Twelve impenetrable particles of unequal masses

Point particles of masses 2, 2, 2, 1, 1, 3, 1, 1, 3, 2, 3 and 3 keep that order in a hard box of length 1. H = −Σ(1/mᵢ)∂ᵢ², and ψ vanishes at every contact, so this is a billiard in a 12-simplex. Bound its ground energy E, in units of π².

Bounds are rounded outwards (lower ones down, upper ones up). Percentages come from the printed bounds.

Equal masses m are free fermions with E = 650/m, and adding mass lowers E, so 650/3 ≤ E ≤ 650.

Let s₀, …, s₁₂ be the gaps. Their product φ is positive, and its local energy Hφ/φ, whose minimum is a lower bound (Barta), is 1/(s₀s₁) + 1/(s₁s₂) + 1/(s₂s₃) + 2/(s₃s₄) + 2/(s₄s₅) + 2/(3s₅s₆) + 2/(s₆s₇) + 2/(s₇s₈) + 2/(3s₈s₉) + 1/(s₉s₁₀) + 2/(3s₁₀s₁₁) + 2/(3s₁₁s₁₂). Apply AM–GM with the weights (7, 5, 5, 7, 8, 4, 8, 8, 4, 6, 4, 7)/73. The resulting monomial is least at s = (7, 12, 10, 12, 15, 12, 12, 16, 12, 10, 10, 11, 7)/146, so π²E ≥ 8×73³/(7²¹·8²⁴·10⁴⁰·11¹¹·12⁷⁸·14⁷·15¹⁵·16¹⁶·21⁷)^(1/73), or E ≥ 228.3.

Dropping the kinetic energy of every (k + 1)-th particle turns it into a wall that may stand anywhere. A block between walls costs e/length², and by Hölder the blocks together cost at least (Σ∛e)³. Unequal blocks are triangles and tetrahedra, certified by finite elements. Their e and all cube roots are rounded down.

k | frozen particles | blocks' masses and e | cost
1 | 1, 3, 5, 7, 9, 11 | (2) 1/2; (1) 1; (3) 1/3; (1) 1; (2) 1/2; (3) 1/3 | (0.793 + 1 + 0.693 + 1 + 0.793 + 0.693)³ ≥ 122.9
1 | 2, 4, 6, 8, 10, 12 | (2) 1/2; (2) 1/2; (1) 1; (1) 1; (3) 1/3; (3) 1/3 | (0.793 + 0.793 + 1 + 1 + 0.693 + 0.693)³ ≥ 122.9
2 | 1, 4, 7, 10 | (2, 2) 5/2; (1, 3) 3.111; (1, 3) 3.111; (3, 3) 5/3 | (1.357 + 1.459 + 1.459 + 1.185)³ ≥ 162.7
2 | 2, 5, 8, 11 | (2) 1/2; (2, 1) 3.643; (3, 1) 3.111; (3, 2) 2.062; (3) 1/3 | (0.793 + 1.538 + 1.459 + 1.272 + 0.693)³ ≥ 190.6
2 | 3, 6, 9, 12 | (2, 2) 5/2; (1, 1) 5; (1, 1) 5; (2, 3) 2.062 | (1.357 + 1.709 + 1.709 + 1.272)³ ≥ 221.1
3 | 1, 5, 9 | (2, 2, 1) 9.163; (3, 1, 1) 10.12; (2, 3, 3) 5.427 | (2.092 + 2.163 + 1.757)³ ≥ 217.2
3 | 2, 6, 10 | (2) 1/2; (2, 1, 1) 11.25; (1, 1, 3) 10.12; (3, 3) 5/3 | (0.793 + 2.240 + 2.163 + 1.185)³ ≥ 259.8
3 | 3, 7, 11 | (2, 2) 5/2; (1, 1, 3) 10.12; (1, 3, 2) 8.346; (3) 1/3 | (1.357 + 2.163 + 2.028 + 0.693)³ ≥ 243.0
3 | 4, 8, 12 | (2, 2, 2) 7; (1, 3, 1) 10.83; (3, 2, 3) 5.325 | (1.912 + 2.212 + 1.746)³ ≥ 202.2

Each particle moves in k of its k + 1 rows, so E ≥ 122.9 + 122.9 ≥ 245.8, E ≥ (162.7 + 190.6 + 221.1)/2 ≥ 287.2 and E ≥ (217.2 + 259.8 + 243.0 + 202.2)/3 ≥ 307.4. From above, try Πsᵃ, with a power a for each gap.

gap | adjacent Σ1/m | a | Σ(1/m)/(2a − 1) | mean s
s₀ | 1/2 | 5/4 | 1/3 | 3.5/50 = 0.070
s₁ | 1/2 + 1/2 = 1 | 3/2 | 1/2 | 4/50 = 0.080
s₂ | 1/2 + 1/2 = 1 | 3/2 | 1/2 | 4/50 = 0.080
s₃ | 1/2 + 1 = 3/2 | 3/2 | 3/4 | 4/50 = 0.080
s₄ | 1 + 1 = 2 | 7/4 | 4/5 | 4.5/50 = 0.090
s₅ | 1 + 1/3 = 4/3 | 3/2 | 2/3 | 4/50 = 0.080
s₆ | 1/3 + 1 = 4/3 | 3/2 | 2/3 | 4/50 = 0.080
s₇ | 1 + 1 = 2 | 7/4 | 4/5 | 4.5/50 = 0.090
s₈ | 1 + 1/3 = 4/3 | 3/2 | 2/3 | 4/50 = 0.080
s₉ | 1/3 + 1/2 = 5/6 | 5/4 | 5/9 | 3.5/50 = 0.070
s₁₀ | 1/2 + 1/3 = 5/6 | 5/4 | 5/9 | 3.5/50 = 0.070
s₁₁ | 1/3 + 1/3 = 2/3 | 5/4 | 4/9 | 3.5/50 = 0.070
s₁₂ | 1/3 | 1 | 1/3 | 3/50 = 0.060

With Σ(2a + 1) = 50 and the fourth column's sum, Dirichlet's integral gives π²E ≤ 49×48×(1363/180)/4. A polynomial factor improves on it:

degree | terms | E ≤ | excess over 307.4 | time
0 | 1 | 451.2 | 47% | 6 ms
1 | 13 | 442.8 | 44% | 7 ms
2 | 91 | 413.3 | 34% | 20 ms
3 | 455 | 402.8 | 31% | 0.6 s

So 307.4 ≤ E ≤ 402.8, where the lower bound is that of k = 3. The last trial state has the mean gaps (0.061, 0.076, 0.076, 0.086, 0.096, 0.083, 0.083, 0.095, 0.083, 0.071, 0.070, 0.066, 0.054).